Bounds on the spin states of a linear bridge between formally t₂g¹ and t₂g⁵ ions

The cluster has eight orbitals and 10 electrons, with model parameters in eV:
- ion A: orbitals xz, yz and xy at ε = 0.4; U = 4, J = 0.8
- ligand L: orbitals x and y at ε = 0; no interaction
- ion B: orbitals xz, yz and xy at ε = −10, with xy raised by 1; U = 4, J = 0.8
Each atom has Σ εᵢnᵢ + U Σ nᵢ↑nᵢ↓, plus Kanamori's (U − 5J/2)nᵢnⱼ − 2J Sᵢ·Sⱼ + J(c†ᵢ↑c†ᵢ↓cⱼ↓cⱼ↑ + h.c.) for each pair of its orbitals. The hopping −t Σσ (c†ᵢσ cⱼσ + h.c.) has t = 0.5 for A(xz)–L(x), A(yz)–L(y), B(xz)–L(x) and B(yz)–L(y).

E(S) is this finite model's lowest energy with total spin S, measured from −24.6 eV, the rounded minimum without hopping. Which spin is lowest, and how much of the Hilbert space does a proof need?

Bounds are rounded outwards (lower ones down, upper ones up, after a tiny safety margin that can shift even round values). Differences and percentages come from the printed numbers, and those marked ≤ are rounded up.

Write n(s) for an atom with n electrons and spin s. The atomic multiplets used below are
- A: 1(1/2) at 0.4; 2(1) at 2.4; 2(0) at 4; 3(3/2) at 6; 3(1/2) at 8.4 and 10
- L: 0 for any filling
- B: 4(1) at −25.4; 4(0) at −23.8; 5(1/2) at −25

Sort the states of spin S into classes by the multiplet on each atom. If a state's parts have lengths xₖ, then ⟨H⟩ ≥ Σ fₖxₖ² − 2Σ τₖₗxₖxₗ, where fₖ is class k's atomic energy and τₖₗ, for l < k, is the norm of the hopping between two classes. So this comparison matrix's lowest eigenvalue bounds E(S) from below. H also conserves the parity of the electron count in each of {A(xz), L(x), B(xz)}, {A(yz), L(y), B(yz)}, A(xy) and B(xy), so each parity sector can have its own matrix, and E(S) is at least the least of their bounds. Numerically a lowest state lies in (even, even, odd, odd) for S = 0 and 1. There the matrix has 43 classes for S = 0 and 53 classes for S = 1, of which the table lists the main ones.

class | A L B | f | τ to earlier rows, S = 0 | τ to earlier rows, S = 1 | x² at the bound, S = 0 | true weight
1 | 1(1/2) 4(0) 5(1/2) | 0 | – | – | 0.825 | 0.828
2 | 2(1) 4(0) 4(1) | 1.6 | – | – | 0.010 | 0.010
3 | 2(1) 3(1/2) 5(1/2) | 2 | 0.866 to 1, 0.500 to 2 | 0.866 to 1, 0.500 to 2 | 0.143 | 0.142
4 | 2(0) 4(0) 4(1) | 3.2 | no such state | – | – | –
5 | 2(1) 4(0) 4(0) | 3.2 | no such state | 0.500 to 3 | – | –
6 | 2(0) 3(1/2) 5(1/2) | 3.6 | 0.500 to 1 | 0.500 to 1, 0.500 to 4 | 0.016 | 0.015
7 | 2(0) 4(0) 4(0) | 4.8 | 0.500 to 6 | no such state | 0.0002 | 0.0001
8 | 3(3/2) 3(1/2) 4(1) | 5.2 | 0.577 to 2 | 0.577 to 2 | 0.0003 | 0.0003
9 | 3(3/2) 2(0) 5(1/2) | 5.6 | no such state | 0.500 to 3, 0.612 to 8 | – | –
10 | 3(3/2) 2(1) 5(1/2) | 5.6 | 0.816 to 3, 0.707 to 8 | 0.816 to 3, 0.707 to 8 | 0.003 | 0.003
11 | 3(1/2) 3(1/2) 4(1) | 7.6 | 0.540 to 2 | 0.540 to 2, 0.791 to 4 | 0.0001 | 0.00009
12 | 3(1/2) 2(0) 5(1/2) | 8 | 0.612 to 3, 0.500 to 6, 0.612 to 11 | 0.612 to 3, 0.500 to 6, 0.612 to 11 | 0.001 | 0.001
13 | 3(1/2) 2(1) 5(1/2) | 8 | 0.250 to 3, 0.750 to 6, 0.354 to 11 | 0.500 to 3, 0.750 to 6, 0.707 to 11 | 0.0005 | 0.0003
14 | 3(1/2) 2(0) 5(1/2) | 9.6 | 0.433 to 3, 0.250 to 6 | 0.433 to 3, 0.250 to 6 | 0.0004 | 0.0004
the rest | … | … | … | … | 0.00009 | 0.00007

With their entries unrounded, the whole matrices' lowest eigenvalues are at least −0.4291 and −0.4550. Next, keep all states below a cut in f. Alone they give an upper bound. Keeping their coupling to the rest, whose own block is replaced by floors from its comparison matrix, gives a lower bound. For S = 0 the cuts keep 3, 25, 106, 289 and 529 of 1176 states. The last row is a verified diagonalization, and the others took 22 s in all.

method | E(0) | E(1)
classes by charge alone | ≥ −0.6148 | ≥ −0.5982
classes by multiplet | ≥ −0.4584 | ≥ −0.4903
classes by multiplet and parity | ≥ −0.4291 | ≥ −0.4550
cut at 1 eV | [−0.430, 0.001] | [−0.455, 0.001]
cut at 3 eV | [−0.4290, −0.3393] | [−0.455, −0.333]
cut at 6 eV | [−0.4289, −0.4097] | [−0.4323, −0.4071]
cut at 10 eV | [−0.4262, −0.4254] | [−0.4236, −0.4227]
cut at 16 eV | [−0.4259, −0.4258] | [−0.4233, −0.4231]
all states | [−0.42589, −0.42588] | [−0.42325, −0.42324]

For S = 0 the multiplet bound in the sector shown misses the last row's upper end by 0.00322 eV, or 0.76% of |E(0)|, which measures the gain from hopping. Making the true state's couplings between classes all negative changes nothing, so the slack comes from its parts not attaining the norms and floors. The ground state is a singlet, as the same diagonalization puts the spins not shown at or above 1.114 eV, and the triplet is 2.63 to 2.65 meV higher. Given its upper bound, the rows down to the cut at 10 eV already exclude the other spin shown. Comparing the bounds by multiplet and parity with each other would wrongly favour S = 1.

With every hopping scaled, the bound by multiplet and parity and a Lanczos vector give these brackets.

factor | E(0) | E(1) | width/|E(0)|
0.25 | [−0.02773, −0.02770] | [−0.02784, −0.02768] | ≤0.11%
0.5 | [−0.11018, −0.10995] | [−0.1121, −0.1097] | 0.21%
1.5 | [−0.925, −0.910] | [−1.029, −0.902] | 1.6%
2 | [−1.557, −1.523] | [−1.809, −1.508] | 2.2%